Cutting planes from counting electrons and coupling spins: 7 electrons in 7 orbitals of TiSi⁺ at 4.75 Å

TiSi⁺, with its nuclei 4.75 Å apart along z. We keep 7 electrons in 7 localized ROHF/def2-SVP orbitals of the sextet, and freeze the other 28. Filled in the mean field: 1 = s(Si). Half filled: 2 = dxy(Ti), 3 = dz²(Ti), 4 = s(Ti), 5 = px(Si), 6 = py(Si). Empty: 7 = pz(Si).

H = Σ h_pq E_pq + ½ Σ (pq|rs)(E_pq E_rs − δ_qr E_ps), where E_pq = a_p†a_q + b_p†b_q, and a and b annihilate up and down electrons. Our bounds are for this finite model, defined by these rounded integrals, with h_pq = h_qp, (pq|rs) = (qp|rs) = (rs|pq) and all others zero. All energies are in millihartree.
h11 = −2044, h22 = −2071, h33 = −2079, h44 = −1567, h55 = −1684, h66 = −1684, h77 = −1723, h13 = −1, h14 = 9, h17 = 56, h34 = 2, h37 = −2, h47 = 19
(11|11) = 407, (11|22) = 112, (11|33) = 114, (11|44) = 114, (11|55) = 365, (11|66) = 365, (11|77) = 373, (22|22) = 684, (22|33) = 622, (22|44) = 331, (22|55) = 109, (22|66) = 109, (22|77) = 114, (33|33) = 683, (33|44) = 331, (33|55) = 111, (33|66) = 111, (33|77) = 117, (44|44) = 265, (44|55) = 111, (44|66) = 111, (44|77) = 116, (55|55) = 361, (55|66) = 320, (55|77) = 326, (66|66) = 361, (66|77) = 326, (77|77) = 375
(14|14) = 1, (15|15) = 78, (16|16) = 78, (17|17) = 82, (23|23) = 30, (24|24) = 9, (34|34) = 9, (47|47) = 2, (56|56) = 20, (57|57) = 21, (67|67) = 21
(11|13) = −2, (11|14) = −10, (11|17) = −4, (11|34) = 3, (11|37) = −2, (11|47) = −14, (22|13) = 3, (22|14) = 6, (22|17) = −16, (22|34) = −11, (22|37) = 7, (22|47) = 14, (33|13) = 3, (33|14) = 6, (33|17) = −17, (33|34) = −5, (33|37) = 8, (33|47) = 14, (44|13) = 2, (44|14) = 5, (44|17) = −17, (44|34) = −2, (44|37) = 2, (44|47) = 9, (55|13) = −2, (55|14) = −9, (55|34) = 2, (55|37) = −2, (55|47) = −12, (66|13) = −2, (66|14) = −9, (66|34) = 2, (66|37) = −2, (66|47) = −12, (77|13) = −2, (77|14) = −8, (77|17) = 6, (77|34) = 3, (77|37) = −2, (77|47) = −15
(13|17) = −1, (14|17) = −4, (14|47) = 1, (15|35) = −1, (15|45) = −3, (15|57) = 1, (16|36) = −1, (16|46) = −3, (16|67) = 1, (17|34) = −1, (17|37) = −1, (17|47) = −2, (23|24) = −4, (24|27) = 1, (34|47) = −1, (45|57) = −1, (46|67) = −1

How far can a lower bound on the energy E of the lowest sextet be raised by linear inequalities that can be derived by hand, with no new matrix conditions? The variational 2-RDM (two-electron reduced density matrix) lower bound, or bootstrap, is a semidefinite program. Its unknowns are the one- and two-body moments (expectation values), and it minimizes ⟨H⟩ under conditions that the true state meets. The moments that it finds, the minimizer, need not be those of any state. They can be taken real, and averaged over spin rotations and the changes of orbitals' signs that leave H unchanged. For an open shell, averaging over rotations makes the program smaller but the bound weaker. We start with the sum rules ⟨N⟩ = 7, ⟨E_pq N⟩ = 7⟨E_pq⟩ and ⟨S²⟩ = 35/4, and with ⟨O†O⟩ ≥ 0 for every O that removes two electrons (the P condition), adds two (Q) or moves one (G). At each step we try several further conditions, and keep the cheapest that gains at least half as much as the best.

For orbital 1, say, n1 = E11, m1 = 2 − n1, q1 = n1 − 1, S1 is its spin, and z1 and s1 project on zero and single occupation. A configuration lists the number of electrons in each orbital. The upper bound comes from a trial state, here an equal mixture of the two degenerate lowest sextet eigenvectors, at −8603.370. Its main configurations, with their weights rounded down, are 2111101 49.1%, 2111011 49.1%, 0111211 0.82%, 0111121 0.82%, 1111102 0.04%, 1111012 0.04%. Numbers are computed in floating point unless they are called proved. Proved bounds are rounded outwards. Unproved energies and gains can be off by 1 in their last digit, as we round them so that they add up. Working uses the printed numbers, an expectation value given without working uses the unrounded moments, and a 0 may be a small number rounded.

Step 1. P, Q and G give −8611.710, which leaves a gap of 8.340. We show a few of the moments, rounded, in units of 10⁻⁴. We mostly pick ones that differ a lot from the trial state's, or that a test below depends on.
moment | meaning | trial state | minimizer
q4 | excess electrons in s(Ti) | 0 | 750
s4 | s(Ti) singly occupied | 9999 | 9248
z1 | s(Si) empty | 165 | 492
q2q4 | excess electrons in dxy(Ti) times excess electrons in s(Ti) | 0 | −203
S1·S2 | spin correlation of s(Si) and dxy(Ti) | 2 | 248
S1·S5 | spin correlation of s(Si) and px(Si) | 1 | 169
E51² | a pair from s(Si) to px(Si) | −1273 | −2182
Against the trial state, the minimizer changes the terms of H that move no electrons by +7.58. Among the others, it saves most on moving a pair from s(Si) to px(Si) (−7.09), then a pair from s(Si) to py(Si) (−7.09).

To find the numbered tests, we scan thousands of simple inequalities at the minimizer, and pick a few that it breaks, favouring short ones with a large estimated gain.

(1) An odd number of electrons in px(Si) leaves a net spin. With Y = q5 and T = 2 S1 − S5, Y + 2Tz is odd, so its square is at least 1, and averaging over rotations gives 3Y² + 4T² ≥ 3.
⟨Y²⟩ = ⟨1 − s5⟩ = 10000 − 4965 = 5035
⟨T²⟩ = ⟨3 s1 + ¾ s5 − 4 S1·S5⟩ = 3(34) + ¾(4965) − 4(169) ≈ 3150
⟨3Y² + 4T² − 3⟩ = 3(5035) + 4(3150) − 30000 = −2295, which is impossible. The trial state gives 93.

(2) While s(Si) holds one electron, the other orbitals have spin 2 or 3, to make 5/2 in all. Then S1·S = ½(S² + S1² − (S − S1)²) is 7/4 or −5/4. So S1·S ≤ (7/4) s1.
⟨S1·S⟩ = ⟨¾ s1 + S1·S2 + S1·S3 + S1·S4 + S1·S5 + S1·S6 + S1·S7⟩ = ¾(34) + 248 + 226 + 175 + 169 + 169 + 204 = 1216.5
⟨(7/4) s1 − S1·S⟩ = (7/4)(34) − 1216.5 = −1157, which is impossible. The trial state gives 0.

(3) X = q2 + q3 + q4, the electrons in dxy(Ti), dz²(Ti) and s(Ti) less 3, takes integer values, so X² ≥ X.
⟨X⟩ = ⟨q2 + q3 + q4⟩ = 68 + 55 + 750 = 873
⟨X²⟩ = ⟨3 − s2 − s3 − s4 + 2 q2q3 + 2 q2q4 + 2 q3q4⟩ = 30000 − 9932 − 9944 − 9248 + 2(47) + 2(−203) + 2(−174) = 216
⟨½X(X − 1)⟩ = ½(216) − ½(873) = −328.5, which is impossible. The trial state gives 0.6.

A triangle inequality says that the probabilities of an occupation pattern on three spin orbitals and of its opposite have a nonnegative sum.
A condition's cost is its number of Lagrange multipliers: one for an equation or inequality, and r(r + 1)/2 for each spin block with r rows, which makes 3724 for P, Q and G. Its gain is the rise in the bound when we add it and solve again.
condition | cost | gain
(1) alone | 1 | 0.730
(2) alone | 1 | 1.069
(3) alone | 1 | 1.889
(2) for every choice of orbitals | 7 | 3.358
(3) for every choice of orbitals | 35 | 1.889
(1) for every choice of orbitals | 42 | 2.312
all triangle inequalities | 728 | 2.902
We keep (3) alone, and the gap falls to 6.451.

Step 2.
moment | meaning | trial state | minimizer
S1·S7 | spin correlation of s(Si) and pz(Si) | 0 | 207
S4·S7 | spin correlation of s(Ti) and pz(Si) | 2498 | 1460
S5·S6 | spin correlation of px(Si) and py(Si) | 0 | 263
E51² | a pair from s(Si) to px(Si) | −1273 | −1979
E61² | a pair from s(Si) to py(Si) | −1273 | −1979

(4) Let F be the part of H on s(Si), px(Si) and py(Si), with the mean field of electrons outside (1 in orbital 2, 1 in orbital 3, 1 in orbital 4, 1 in orbital 7), which makes h11 = −1372.5, h55 = −1037.5, h66 = −1037.5, h15 = 0, h16 = 0 and h56 = 0.
Diagonalizing it for each number of electrons and spin that can occur there, and rounding down to eighths, shows that F is at least: (0, 0) 0, (1, ½) −1372.5, (2, 0) −2356.375, (2, 1) −2123, (3, ½) −2733.625, (3, 3/2) −2573.5, (4, 0) −2769, (4, 1) −2809, (5, ½) −2513.5, (6, 0) −1918.
With X = n1 + n5 + n6 − 3 and T = S1 + S5 + S6, it follows that F ≥ L = −2774.375 − 280 X + 138 X² + 53 T². This is a subsystem constraint.
As plain numbers, the minimizer has ⟨F⟩ = −2733.68, ⟨X⟩ = 0.0075, ⟨X²⟩ = 0.014 and ⟨T²⟩ = 0.8957, so ⟨F − L⟩ = −2733.68 + 2774.375 + 280(0.0075) − 138(0.014) − 53(0.8957) ≈ −6.61, which is impossible. The trial state gives 1.15. Mixing in 6.61/7.76 ≈ 85% of the trial state would repair it, so alone it can close at most that much of the gap.

(5) The spin of pz(Si) can couple to s(Si) only while that holds one electron, and S1·S7 is −¾ in a singlet and ¼ in a triplet. So S1·S7 ≤ ¼ s1.
⟨¼ s1 − S1·S7⟩ = ¼(27) − 207 ≈ −200, which is impossible. The trial state gives 2.1.

(6) While py(Si) holds one electron, the other orbitals have spin 2 or 3, to make 5/2 in all. Then S6·S = ½(S² + S6² − (S − S6)²) is 7/4 or −5/4. So S6·S ≤ (7/4) s6.
⟨S6·S⟩ = ⟨¾ s6 + S1·S6 + S2·S6 + S3·S6 + S4·S6 + S5·S6 + S6·S7⟩ = ¾(5264) + 129 + 1367 + 1357 + 1165 + 263 + 1333 = 9562
⟨(7/4) s6 − S6·S⟩ = (7/4)(5264) − 9562 = −350, which is impossible. The trial state gives 0.

condition | cost | gain
(4) alone | 1 | 1.307
(5) alone | 1 | 1.501
(6) alone | 1 | 0.012
(6) for every choice of orbitals | 7 | 1.469
(2) for every choice of orbitals | 7 | 1.469
(5) for every choice of orbitals | 42 | 4.293
all triangle inequalities | 728 | 2.359
We keep (5) for every choice of orbitals, and the gap falls to 2.158.

Step 3.
moment | meaning | trial state | minimizer
q4 | excess electrons in s(Ti) | 0 | 44
s7 | pz(Si) singly occupied | 9991 | 9819
m1q4 | holes in s(Si) times excess electrons in s(Ti) | 0 | −168
S5·S6 | spin correlation of px(Si) and py(Si) | 0 | 206
E51² | a pair from s(Si) to px(Si) | −1273 | −1493

(7) An orbital that is empty or doubly occupied acts as a spin ½ (Anderson's pseudospin), which adding a pair flips. W = ¼[(n1 − 1)(n4 − 1) + (E14² + E41²)] is a product of the pseudospins of s(Si) and s(Ti). It is ¼ or −¾ if neither is singly occupied, and otherwise 0. So W ≤ ¼(1 − s4).
⟨¼(1 − s4) − W⟩ = ⟨¼ − ¼ q4 − ¼ s4 + ¼ m1q4 − ½ E41²⟩ = 2500 − ¼(44) − ¼(9942) + ¼(−168) − ½(3) = −40, which is impossible. The trial state gives 0.2.

condition | cost | gain
(7) alone | 1 | 0.106
(6) for every choice of orbitals | 7 | 0.125
(7) for every choice of orbitals | 42 | 0.122
all triangle inequalities | 728 | 0.436
We keep all triangle inequalities, and the gap falls to 1.722.

Step 4.
moment | meaning | trial state | minimizer
s7 | pz(Si) singly occupied | 9991 | 9690
S5·S6 | spin correlation of px(Si) and py(Si) | 0 | 140
S5·S7 | spin correlation of px(Si) and pz(Si) | 1249 | 1291
E51² | a pair from s(Si) to px(Si) | −1273 | −1417
E61² | a pair from s(Si) to py(Si) | −1273 | −1417
Against the trial state, the minimizer changes the terms of H that move no electrons by +2.70. Among the others, it saves most on moving a pair from s(Si) to px(Si) (−1.13), then a pair from s(Si) to py(Si) (−1.13), then an electron from s(Si) to pz(Si) (−0.89).

(8) While px(Si) holds one electron, the other orbitals have spin 2 or 3, to make 5/2 in all. Then S5·S = ½(S² + S5² − (S − S5)²) is 7/4 or −5/4. So S5·S ≤ (7/4) s5.
⟨S5·S⟩ = ⟨¾ s5 + S1·S5 + S2·S5 + S3·S5 + S4·S5 + S5·S6 + S5·S7⟩ = ¾(5164) + 11 + 1291 + 1291 + 1223 + 140 + 1291 = 9120
⟨(7/4) s5 − S5·S⟩ = (7/4)(5164) − 9120 = −83, which is impossible. The trial state gives 0.

condition | cost | gain
(8) alone | 1 | 0.010
(8) for every choice of orbitals | 7 | 0.391
(6) for every choice of orbitals | 7 | 0.391
(7) for every choice of orbitals | 42 | 0.001
The last addition has raised the gain of (6) for every choice of orbitals from 0.125 to 0.391. We keep (8) for every choice of orbitals, and the gap falls to 1.331.

One more scan finds no promising inequality that differs much from the earlier tests, so we stop.

Erdahl's T1 condition is ⟨O†O + OO†⟩ ≥ 0 for any sum O of products of three annihilators. The three-body terms cancel. T2 is like T1, but for products of a creator followed by two annihilators. T2′ extends T2 by letting each of its two squares add its own single annihilators, on any of the same orbitals, to O.
These four additions cost 778, and close 84% of the gap. Leaving out each addition in turn would lose 0.032, 1.721, 0.702 and 0.391. For comparison, P, Q and G would leave 5.697 with all of T1 at a cost of 6958, or 1.535 with all of T2′ at a cost of 74781. On top of all of T2′, our inequalities would still gain 1.283, so it doesn't imply them all.

For the member of the multiplet with Sz = S, which S₊ annihilates, instead of the average over rotations, P, Q and G alone would cost 10675 and leave an energy gap of 0.000.

For the conditions that we kept, the Lagrange multipliers write H as a constant plus terms with nonnegative expectation values (a sum-of-squares certificate, too long to print). Rounding them and the trial state, checking in exact arithmetic and rounding the result outwards proves −8604.701 ≤ E ≤ −8603.369.
Evaluating the certificate in the trial state shows where the remaining gap is, rounded so as to add up: 0.624 in P, 0.142 in Q, 0.410 in G, 0.007 in (3), 0.048 in (5) for every choice of orbitals and 0.100 in all triangle inequalities. The other condition has under 0.001.